The C4–O5 spin correlation in diformamide from energy bounds alone

Diformamide, C₂H₃NO₂, is the planar all-trans zigzag O–CH–NH–CH–O, numbered 1 to 5 in that order. Its chain bonds lie in the yz plane at ±30° to +y, with the even atoms towards +z, and all its angles are 120°. Its bonds, and their symmetric copies, are O1–C2 = 1.21, C2–N3 = 1.39, C–H = 1.09 and N–H = 1.01 Å. Ĥ is the Coulomb Hamiltonian of 6 π electrons (32 more are frozen) in 5 orbitals: π₁² π₂² π₃² of Hartree–Fock (RHF) in cc-pVDZ, and the 2 virtual π combinations closest to the STO-3G space. Its rounded integrals define a finite-basis problem, not the continuum one. Energies are in mEh, with totals counted from E(RHF) = −281.688 Eh. The Fock levels are π₁ −627 (37% on N3), π₂ −545 (32% each on O1 and O5), π₃ −429 (47% on N3), π₄ 202 (32% each on C2 and C4) and π₅ 291 (30% each on C2 and C4). Percentages are uncertified weights of orbitals on atoms and, below, of vectors in excitations i → a of the RHF determinant (only the largest are listed).

ψ is the lowest of 28 ¹A₁ states (in C₂v), and A is the C4–O5 spin correlation, the scalar product of the π spins on the two atoms, averaged over its C₂v images. Operators are projected on these states. Atomic orbitals are the valence STO-3G functions, projected on the active orbitals and Löwdin-orthogonalized. Enclose ⟨A⟩ in ψ from the concavity of the lowest energy of Ĥ + λA, using a sharp floor under the second level and these trial states, found anew at each λ in fixed orbitals: Ritz vectors in the Hartree–Fock determinant's Krylov spaces. Bounds are rounded outwards. Widths are taken from the printed bounds; other table entries, intermediate steps and diagnostics use unrounded values.

As exceptions, the worked example's bounds on ⟨A⟩, its δ, each λ* and ratios quoted in the text come from the printed numbers. The Ritz bound U is rounded up, and Temple's L down.

The RHF value is −0.278. A's spectrum lies between A₋ = −0.75 and A₊ = 0.25. With ψ as a trial state, the lowest ¹A₁ level of Ĥ + λ(A + 0.28) obeys E₀(λ) ≤ E₀(0) + λ(⟨A⟩ + 0.28). So ⟨A⟩ is enclosed by a Ritz bound U ≥ E₀(0) and Temple's L = E − σ²/(β − E) ≤ E₀(±λ), where E and σ are a trial state's mean energy and spread. β is the second level (at λ = 0, 61% π₃ → π₅) rounded down, and is proved by an untimed Cholesky factorization after lifting the lowest state. λ is in mEh.

Krylov 4 (4 functions) has U = −50.407. At λ = 50, L = −55.7464 − 15.259²/(404 + 55.7464) ≈ −56.253, so ⟨A⟩ ≥ −0.28 + (−56.253 + 50.407)/50 ≈ −0.397. At λ = −50, L = −45.5995 − 12.800²/(384 + 45.5995) ≈ −45.981, so ⟨A⟩ ≤ −0.28 + (−50.407 + 45.981)/50 ≈ −0.368.
λ | E | σ | β | L | ⟨A⟩
−200 | −34.359 | 10.4 | 332 | −34.652 | ≤ −0.358
−100 | −41.324 | 11.7 | 369 | −41.657 | ≤ −0.367
−50 | −45.599 | 12.8 | 384 | −45.981 | ≤ −0.368
−20 | −48.420 | 13.5 | 392 | −48.836 | ≤ −0.358
−10 | −49.403 | 13.8 | 395 | −49.830 | ≤ −0.337
0 | −50.407 | 14.0 | 397 | −50.847 | –
10 | −51.432 | 14.3 | 399 | −51.885 | ≥ −0.428
20 | −52.479 | 14.5 | 400 | −52.945 | ≥ −0.407
50 | −55.746 | 15.3 | 404 | −56.253 | ≥ −0.397
100 | −61.615 | 16.5 | 407 | −62.196 | ≥ −0.398
200 | −74.924 | 19.0 | 405 | −75.673 | ≥ −0.407

Summed over excited states, the uncertified curvature −E₀″(0) is χ = 2×0.115²/448 (61% π₃ → π₅) + 2×0.150²/494 (45% π₂ → π₄) + 2×0.0436²/578 (36% π₁ → π₅) + 2×0.155²/1035 (26% π₁ π₂ → π₄ π₅) + … ≈ 0.000214. If the uncertainty δ = U − L(0) = 0.440 and χ stayed constant, ±λ would give a width of 2δ/λ + χλ, which is least, 0.027, at λ* = √(0.880/0.000214) ≈ 64. Of the actual 0.029, rounding aside, about 39% comes from the errors of L, 38% from curvature and the rest from the error of U. Upper bounds E cannot replace L: doing so at λ = ±2 would claim [−0.38169, −0.38126], and miss the true −0.38192.

For each trial space, trying round λ in a range set by λ*, the excitation gap and A's spread, and with the width in units of 0.104, the distance from RHF's −0.278 to the uncertified true −0.382:
trial | dimension | ms each | δ | λ* | best λ tried | lower | upper | width
RHF | 1 | <0.1 | 120 | 1100 | ±500 | A₋ | −0.07 | 6.5
Krylov 2 | 2 | 0.2 | 9.7 | 300 | ±200 | −0.47 | −0.31 | 1.5
Krylov 4 | 4 | 0.3 | 0.44 | 64 | ±50 | −0.397 | −0.368 | 0.28
Krylov 6 | 6 | 0.4 | 0.0044 | 6.4 | ±5 | −0.3834 | −0.3804 | 0.029
Krylov 8 | 8 | 0.6 | 0.00013 | 1.1 | ±1 | −0.38216 | −0.38167 | 0.0047

From Krylov 4 to Krylov 8, δ shrinks 3400-fold and the width 59-fold. The RHF value, −0.278384, is first excluded by Krylov 2, and Krylov 8 proves that correlation in this space lowers ⟨A⟩ by 0.10328 to 0.10378. ⟨A⟩ is negative, as RHF is the first to prove. Since separable states of two orbitals cannot go below −1/4, these two are entangled.

Varying O1–C2, with new orbitals but λ kept near its best value above, Krylov 8 gives:
O1–C2 | RHF value | β − U | δ | λ | lower | upper
1.10 Å | −0.29 | 514 | 6.7×10⁻⁵ | ±1 | −0.38171 | −0.38139
1.21 Å | −0.28 | 448 | 0.00013 | ±1 | −0.38216 | −0.38167
1.30 Å | −0.27 | 386 | 0.00030 | ±2 | −0.37944 | −0.37864
1.50 Å | −0.22 | 290 | 0.0018 | ±5 | −0.3421 | −0.3397